Certifying the spin gap of a seven-site cluster with 11 bonds in the attractive Hubbard model

The seven sites have one orbital each, and the 11 bonds are 1–2–…–7, 1–3, 1–6, 1–7, 2–4 and 5–7. The Hamiltonian is H = −t Σ hᵢⱼ + Σ εᵢnᵢ + U Σ nᵢ↑nᵢ↓, where hᵢⱼ = Σσ (c†ᵢσ cⱼσ + h.c.) hops along a bond. Here t = 1 and U = −2, so energies are in units of t. The site energy εᵢ is 1 on sites 4 and 5, and 0 elsewhere.

For six electrons in this finite lattice model, E(S) is the lowest energy with total spin S. Which spin lies lowest, and by how much?

Bounds are rounded outwards (lower ones down, upper ones up). Gaps and percentages come from the rounded numbers.

The one-electron levels are −3, −1.562, 0, 1 (twice), 2 and 2.562, so six free electrons close a shell below a gap of 1.000. Lieb's theorem for attraction gives a singlet ground state, but not the size of the gap.

S | multiplets | free electrons | E(S) ≤ (numerical eigenvector)
0 | 490 | −9.12 | −12.169
1 | 588 | −8.12 | −10.759
2 | 140 | −5.56 | −7.157
3 | 7 | −0.56 | −0.561

The trial states suggest Δ = E(1) − E(0) ≈ 1.410, but a positive lower bound on Δ needs a lower bound on E(1) above −12.169. We minimize ⟨H⟩ over moments for which ⟨A†B⟩ is a positive semidefinite matrix, and verify the dual solution in interval arithmetic. The sector enters as ⟨A†Z⟩ = 0 for Z = Σnᵢ − 6 and the total Sᶻ − S and S⁺, which annihilate a multiplet's top state. Moments are averaged over the eight permutations of the sites that preserve H. Rung 0 draws A and B from 1, cᵢσ, nᵢ, nᵢ↑nᵢ↓, cᵢ↑cᵢ↓ and the spins Sᵢ, and each later rung adds a family, all together with adjoints, spin-rotated images and i ↔ j.

rung | added | moments | seconds | E(0) ≥ | E(1) ≥ | Δ ≥ | Δ ≤
0 | – | 52 and 91 | 0.09 | −15.124 | −12.124 | 0.045 | 4.365
1 | nᵢ↓cᵢ↑ on the 7 sites | 70 and 127 | 0.1 | −12.496 | −11.031 | 1.138 | 1.737
2 | c†ⱼ↓cᵢ↑cᵢ↓ on the 11 bonds | 155 and 294 | 0.2 | −12.415 | −10.923 | 1.246 | 1.656
3 | nᵢcⱼ↑ on the 11 bonds | 272 and 523 | 0.4 | −12.214 | −10.816 | 1.353 | 1.455
4 | c†ᵢσ cⱼσ′ and cᵢσ cⱼσ′ on the 11 bonds | 342 and 709 | 0.6 | −12.211 | −10.806 | 1.363 | 1.452
5 | c†ₖ↓cᵢ↑cᵢ↓ on the 10 pairs i, k two bonds apart | 450 and 926 | 1.2 | −12.191 | −10.792 | 1.377 | 1.432
6 | nᵢcₖ↑ on the 10 pairs i, k two bonds apart | 497 and 1025 | 2.3 | −12.180 | −10.784 | 1.385 | 1.421
7 | Sᶻᵢcⱼ↑ + S⁻ᵢcⱼ↓ on the 11 bonds | 690 and 1451 | 6.1 | −12.176 | −10.771 | 1.398 | 1.417

Rung 0 is the first to prove Δ > 0, and the last bracket is 1.3% as wide as the expected gap. For the other spins, rung 0 without the condition on S⁺ gives E(S) ≥ −7.562 for all S ≥ 2. So the ground state is a singlet, and these bounds put every other spin at least 1.398 higher. Here the sectors are small enough for verified Cholesky factorizations of H − E. With the numerical eigenvectors they give −12.1700 ≤ E(0) ≤ −12.1699 and −10.7595 ≤ E(1) ≤ −10.7594, so 1.4104 ≤ Δ ≤ 1.4106. The differences of each rung's two lower bounds, 1.465, 1.492, 1.398, 1.405, 1.399, 1.396 and 1.405 from rung 1 on, are only estimates. At rung 7, a rotation-invariant mixture with only ⟨S²⟩ ≥ 2 has 690 moments and gives E(1) ≥ −11.411, a loss of 0.640. Keeping Sᶻ = 1 but dropping the condition on S⁺ gives −10.771, with no loss at these digits.

Some uncertified moments at rung 7, beside the symmetry-averaged trial states', are:

moment | S = 0, optimum | S = 0, trial | S = 1, optimum | S = 1, trial
⟨Sᶻ₁⟩ | 0.000 | 0.000 | 0.172 | 0.173
⟨Sᶻ₂⟩ | 0.000 | 0.000 | 0.129 | 0.129
⟨Sᶻ₄⟩ | 0.000 | 0.000 | 0.156 | 0.156
⟨h₁₂⟩ | 0.736 | 0.735 | 0.766 | 0.766
⟨h₂₃⟩ | 1.377 | 1.380 | 0.963 | 0.967
⟨h₂₄⟩ | 0.907 | 0.909 | 0.835 | 0.837
⟨h₄₅⟩ | 1.183 | 1.185 | 0.625 | 0.621
electrons per orbital at −1.562 | 1.949 | 1.951 | 1.953 | 1.959
electrons per orbital at 0.000 | 1.929 | 1.934 | 0.997 | 0.995
electrons per orbital at 1.000 | 0.034 | 0.032 | 0.515 | 0.514
electrons per orbital at 2.000 | 0.047 | 0.047 | 0.032 | 0.030

For other values of U the first rungs give these lower bounds on Δ.

U | E(0) ≤ | E(1) ≤ | difference | rung 1 | rung 2 | rung 3 | rung 4 | rung 5 | rung 6 | rung 7
−8 | −26.382 | −20.952 | 5.430 | 4.338 | 4.738 | 5.092 | 5.113 | 5.172 | 5.214 | 5.273
1 | −7.882 | −7.005 | 0.877 | 0.782 | 0.816 | 0.850 | 0.861 | 0.867 | 0.870 | 0.874
2 | −6.828 | −6.033 | 0.795 | 0.450 | 0.560 | 0.665 | 0.707 | 0.728 | 0.748 | 0.776
4 | −5.254 | −4.552 | 0.702 | −0.218 | 0.009 | 0.253 | 0.336 | 0.381 | 0.435 | 0.583
8 | −3.612 | −3.032 | 0.580 | −0.823 | −0.598 | −0.176 | −0.083 | −0.019 | 0.046 | 0.275
16 | −2.480 | −2.071 | 0.409 | −1.015 | −0.846 | −0.350 | −0.204 | −0.141 | −0.090 | 0.106